Temple's bound for H₇⁶⁺ as a piece of the simple cubic lattice

Nuclei 1–7, each of charge 1, are fixed at (0,0,0), (0,0,1), (1,0,0), (1,0,1), (1,1,1), (2,1,0) and (2,1,1), in units of 2.5. An electron in ℝ³, at distances r₁, …, r₇ from them, has H = −½Δ − 1/r₁ − … − 1/r₇ in atomic units. We enclose its ground energy E from a trial function's mean ⟨H⟩ and variance σ².

Bounds are rounded outwards (lower ones down, upper ones up), and gaps come from the printed numbers. Each basis's ⟨H⟩ and Eckart's numerator are rounded up, and ρ and Eckart's denominator down.

The point group is C₁, and no two sites are equivalent. The distances, which the sums use unrounded, are
site | to 1 | to 2 | to 3 | to 4 | to 5 | to 6 | to 7 | others' charge/distance, summed | ⟨H⟩ in its 1s orbital
1 | 0 | 2.5 | 2.5 | 3.54 | 4.33 | 5.59 | 6.12 | 1.66 | −2.14
2 | 2.5 | 0 | 3.54 | 2.5 | 3.54 | 6.12 | 5.59 | 1.71 | −2.19
3 | 2.5 | 3.54 | 0 | 2.5 | 3.54 | 3.54 | 4.33 | 1.88 | −2.36
4 | 3.54 | 2.5 | 2.5 | 0 | 2.5 | 4.33 | 3.54 | 2.00 | −2.47
5 | 4.33 | 3.54 | 3.54 | 2.5 | 0 | 3.54 | 2.5 | 1.88 | −2.36
6 | 5.59 | 6.12 | 3.54 | 4.33 | 3.54 | 0 | 2.5 | 1.54 | −2.03
7 | 6.12 | 5.59 | 4.33 | 3.54 | 2.5 | 2.5 | 0 | 1.66 | −2.14

If ρ is at most the next level, then ⟨(H−E)(H−ρ)⟩ ≥ 0, so E ≥ ⟨H⟩ − σ²/(ρ − ⟨H⟩) once ⟨H⟩ < ρ. Birman–Schwinger with N Sturmian shells on each of the 7 sites and a bounded tail certifies these floors under the first three levels:
N | lowest | second | third | time
2 | −4.53 | −4.52 | −4.51 | 40 ms
4 | −2.86 | −2.70 | −2.61 | 80 ms
6 | −2.71 | −2.44 | −2.32 | 0.4 s
8 | −2.688 | −2.398 | −2.275 | 3.0 s
So take ρ = −2.4.

As a first trial function u, add up
2e^(−0.8r₁²);
3e^(−0.8r₂²);
e^(−0.1r₃²) + 6e^(−0.8r₃²);
e^(−0.1r₄²) + 10e^(−0.8r₄²);
e^(−0.1r₅²) + 6e^(−0.8r₅²);
e^(−0.8r₆²);
2e^(−0.8r₇²).
With T = −½Δ and V = T − H, normalized u has ⟨T⟩ = 0.423, ⟨V⟩ = 2.953, ‖Tu‖² = 0.6845, 2⟨Tu,Vu⟩ = 3.4100 and ⟨V²⟩ = 9.6426. So ⟨H⟩ is in [−2.531, −2.530] and σ² = ‖Hu‖² − ⟨H⟩² ≈ 0.6845 − 3.4100 + 9.6426 − 6.4022, from unrounded integrals, is at most 0.515, which gives E ≥ −2.531 − 0.515/0.13 ≥ −6.50.

Now give each site Gaussians with exponents 0.02×2.5ʲ, j = 0–31 for s, 1–10 for p, 1–6 for d and 2–4 for f; the interval integrals take 29 s. Temple uses the Ritz vector, and Lehmann's bound is Temple's maximized over the basis, which grows in j or in angular momentum, whichever gives the smaller σ². The split is the percentage of σ² within 0.12 of a site, from 0.12 to 1.2, and beyond 1.2 (uncertified).
basis | size | ⟨H⟩ | σ² ≤ | split | Temple | Lehmann | its gap/(−E)
s, j≤3 | 28 | −2.566 | 0.391 | 29/50/21 | −4.93 | −4.83 | 85%
sp, j≤3 | 91 | −2.624 | 0.292 | 36/54/10 | −3.93 | −3.82 | 45%
sp, j≤6 | 175 | −2.672 | 0.200 | 83/14/3 | −3.41 | −3.29 | 23%
sp, j≤10 | 287 | −2.674 | 0.0454 | 86/4/10 | −2.84 | −2.83 | 5.8%
sp, j≤15 | 322 | −2.6744 | 0.00993 | 41/15/44 | −2.711 | −2.709 | 1.3%
spd, j≤15 | 532 | −2.6766 | 0.00438 | 94/2/4 | −2.693 | −2.692 | 0.58%
spd, j≤20 | 567 | −2.67666 | 0.000692 | 61/12/27 | −2.6792 | −2.6790 | 0.087%
spd, j≤25 | 602 | −2.676662 | 0.000321 | 15/27/58 | −2.67783 | −2.67763 | 0.036%
spdf, j≤25 | 749 | −2.676706 | 7.72×10⁻⁵ | 58/18/24 | −2.67699 | −2.67696 | 0.0095%
spdf, j≤31 | 791 | −2.676706 | 3.77×10⁻⁵ | 13/36/51 | −2.67685 | −2.67682 | 0.0043%
In the last row Temple's bound is 3.77×10⁻⁵/0.277 ≈ 0.00014 under ⟨H⟩, and beats the Sturmian floor −2.688.

Raising the top exponent from 18626 to 1.8×10⁶ divides σ² by 6.3 and lifts Temple's bound by 0.014, while the unrounded ⟨H⟩ moves by 8×10⁻⁹. A missing cusp costs variance in proportion to (charge × ψ)² at the site. The best ψ has |ψ| = 0.11 at {1}, |ψ| = 0.14 at {2}, |ψ| = 0.25 at {3}, |ψ| = 0.39 at {4}, |ψ| = 0.24 at {5}, |ψ| = 0.043 at {6} and |ψ| = 0.081 at {7}, which, counting every site, predicts shares of 4%, 6%, 20%, 49%, 18%, 1% and 2%; within 0.12 of the sites, the row spd, j≤15 has 4%, 7%, 20%, 48%, 18%, 1% and 2% (rounded to total 100%).

Leaving out some of the 791 functions moves the two unrounded bounds as follows:
left out | ⟨H⟩ rises by | Lehmann falls by
j>10 | 7.7×10⁻⁶ | 0.13
exponents up to 0.05 | 1.6×10⁻⁷ | 2.9×10⁻⁶
p | 0.0020 | 0.033
d | 0.0014 | 0.012
f | 4.4×10⁻⁵ | 0.00067
those on {1} | 0.0016 | 0.0043
those on {2} | 0.0027 | 0.0096
those on {3} | 0.0081 | 0.020
those on {4} | 0.019 | 0.15
those on {5} | 0.0071 | 0.011
those on {6} | 0.00031 | 0.0014
those on {7} | 0.00084 | 0.0020

The second level's floor from N = 4, −2.70, is under E itself and can't serve as ρ. With ρ = −2.44 from N = 6, Temple's last gap would be 0.00016 in place of 0.00014. Lehmann's method with two levels under ρ = −2.28 gives E ≥ −2.67679. Its floor for the second level, with the second Ritz value, puts that level in [−2.37844, −2.37804], which is [0.29826, 0.29875] above E. By Eckart's inequality, at most (⟨H⟩ − E)/(ρ − E) ≤ 8.4×10⁻⁵/0.276 ≤ 0.00031 of the last Ritz vector's squared norm lies outside the true state. Altogether −2.67679 ≤ E ≤ −2.676706.